A wire network of eight cells at flux 3/8 per square

· 1 2 ·
· 3 4 5
6 7 8 ·

Equal digits mark the unit squares of one cell, and thin wires follow the cells' outlines. With f = 3/8 flux quanta per square, bound the lowest eigenvalue λ of (−i d/ds − a)², where a is the vector potential along a wire and junctions are Kirchhoff. In a superconductor, λ sets the Little–Parks shift of Tc.

Bounds are rounded outwards (lower ones down, upper ones up). Percentages come from the printed bounds.

From the picture's lower left corner, the junctions are at A(2, 3), B(1, 2), C(2, 2), D(3, 2), E(1, 1), F(2, 1), G(3, 1), H(1, 0), I(2, 0). A ring of length P whose flux is δ from an integer costs at least (2πδ/P)². Share out each wire's kinetic energy among rings:

cells enclosed | wires | P | flux | level | share | share×level ≥
1 | AB AC BC | 4 | 3/8 | 9π²/256 | 1/2 | 0.173
2 | AC AD CD | 4 | 3/8 | 9π²/256 | 1/2 | 0.173
3 | BC BE CF EF | 4 | 3/8 | 9π²/256 | 1/2 | 0.173
5 | DG DG′ | 4 | 3/8 | 9π²/256 | 1/2 | 0.173
6 | EH EH′ | 4 | 3/8 | 9π²/256 | 1/2 | 0.173
7 | EF EH FI HI | 4 | 3/8 | 9π²/256 | 1/2 | 0.173
8 | FG FI GI | 4 | 3/8 | 9π²/256 | 1/2 | 0.173
4, 5 | CD CF DG′ FG | 6 | 3/4 | π²/144 | 1/2 | 0.034
1, 2, 3, 4, 6, 7, 8 | AB AD BE DG EH′ GI HI | 12 | 21/8 | π²/256 | 1/2 | 0.019

No wire's shares may exceed 1 in all, and each wire collects share×level from every ring through it. The phase θ is for later.

wire | cells beside it | ℓ | θ = 2πf∫x dy | share used | cost per probability
AB | 1 | 2 | −3π/4 | 1 | 0.173 + 0.019 = 0.192
AC | 1, 2 | 1 | −3π/2 | 1 | 0.173 + 0.173 = 0.346
AD | 2 | 2 | −9π/4 | 1 | 0.173 + 0.019 = 0.192
BC | 1, 3 | 1 | 0 | 1 | 0.173 + 0.173 = 0.346
BE | 3 | 1 | −3π/4 | 1 | 0.173 + 0.019 = 0.192
CD | 2, 4 | 1 | 0 | 1 | 0.173 + 0.034 = 0.207
CF | 3, 4 | 1 | −3π/2 | 1 | 0.173 + 0.034 = 0.207
DG | 4, 5 | 1 | −9π/4 | 1 | 0.173 + 0.019 = 0.192
DG′ | 5 | 3 | −3π | 1 | 0.173 + 0.034 = 0.207
EF | 3, 7 | 1 | 0 | 1 | 0.173 + 0.173 = 0.346
EH | 6, 7 | 1 | −3π/4 | 1 | 0.173 + 0.173 = 0.346
EH′ | 6 | 3 | 0 | 1 | 0.173 + 0.019 = 0.192
FG | 4, 8 | 1 | 0 | 1 | 0.173 + 0.034 = 0.207
FI | 7, 8 | 1 | −3π/2 | 1 | 0.173 + 0.173 = 0.346
GI | 8 | 2 | −9π/4 | 1 | 0.173 + 0.019 = 0.192
HI | 7 | 1 | 0 | 1 | 0.173 + 0.019 = 0.192

The cheapest wire bounds the whole, so λ ≥ 0.192, set by AB, AD, BE, DG, EH′, GI and HI. From above, London's trial state has constant modulus. If its phase winds (0, 0, 0, 1, 0, 0, 1, 0) times around the cells, its loop currents 2πj obey Kirchhoff's equations, with lengths as resistances and winding − flux as the source:

4j₁ − j₂ − j₃ = −3/8
−j₁ + 4j₂ − j₄ = −3/8
−j₁ + 4j₃ − j₄ − j₇ = −3/8
−j₂ − j₃ + 4j₄ − j₅ − j₈ = 1 − 3/8
−j₄ + 4j₅ = −3/8
4j₆ − j₇ = −3/8
−j₃ − j₆ + 4j₇ − j₈ = 1 − 3/8
−j₄ − j₇ + 4j₈ = −3/8

Thus j ≈ (−0.14202, −0.10989, −0.08320, 0.07746, −0.07439, −0.06706, 0.10676, −0.04770), and Σj×(right side) ≈ 0.3117. Times 4π², over the total length 23, this gives λ ≤ 0.5351. The windings (1, 0, 0, 1, 0, 0, 1, 0) give the next-lowest value, 0.5552.

Solving on each wire gives an exact count. The levels below k² number Σ⌊kℓ/π⌋ plus the negative pivots of the Hermitian matrix with diagonal Σ cot kℓ and off-diagonals −Σexp(iθ)/sin kℓ.

Here every kℓ is below π, so only the pivots count.

k | pivots, A to I | count
0.6624 | 1.78, 2.22, 3.03, 1.36, 1.93, 3.29, 0.912, 1.18, 0.00065 | 0
0.6625 | 1.78, 2.22, 3.03, 1.36, 1.93, 3.29, 0.910, 1.18, −0.0024 | 1

The count gives 0.43877 ≤ λ ≤ 0.43891. The rings reach 44% of that upper bound, and London's exceeds it by 22%.

The three methods at this and other fields:

flux f | rings' bound, best shares | λ | London's bound | windings
1/20 | 0.0139 | 0.0222 to 0.0223 | 0.0224 | (0, 0, 0, 0, 0, 0, 0, 0)
1/10 | 0.0552 | 0.0875 to 0.0876 | 0.0893 | (0, 0, 0, 0, 0, 0, 0, 0)
1/5 | 0.112 | 0.248 to 0.249 | 0.352 | (0, 0, 0, 1, 0, 0, 0, 0)
3/10 | 0.161 | 0.373 to 0.374 | 0.494 | (0, 0, 0, 1, 0, 0, 0, 0)
3/8 | 0.194 | 0.43877 to 0.43891 | 0.536 | (0, 0, 0, 1, 0, 0, 1, 0)
2/5 | 0.213 | 0.448 to 0.449 | 0.538 | (1, 0, 0, 1, 0, 0, 1, 0)
1/2 | 0.336 | 0.503 to 0.504 | 0.581 | (0, 1, 1, 0, 1, 1, 0, 1)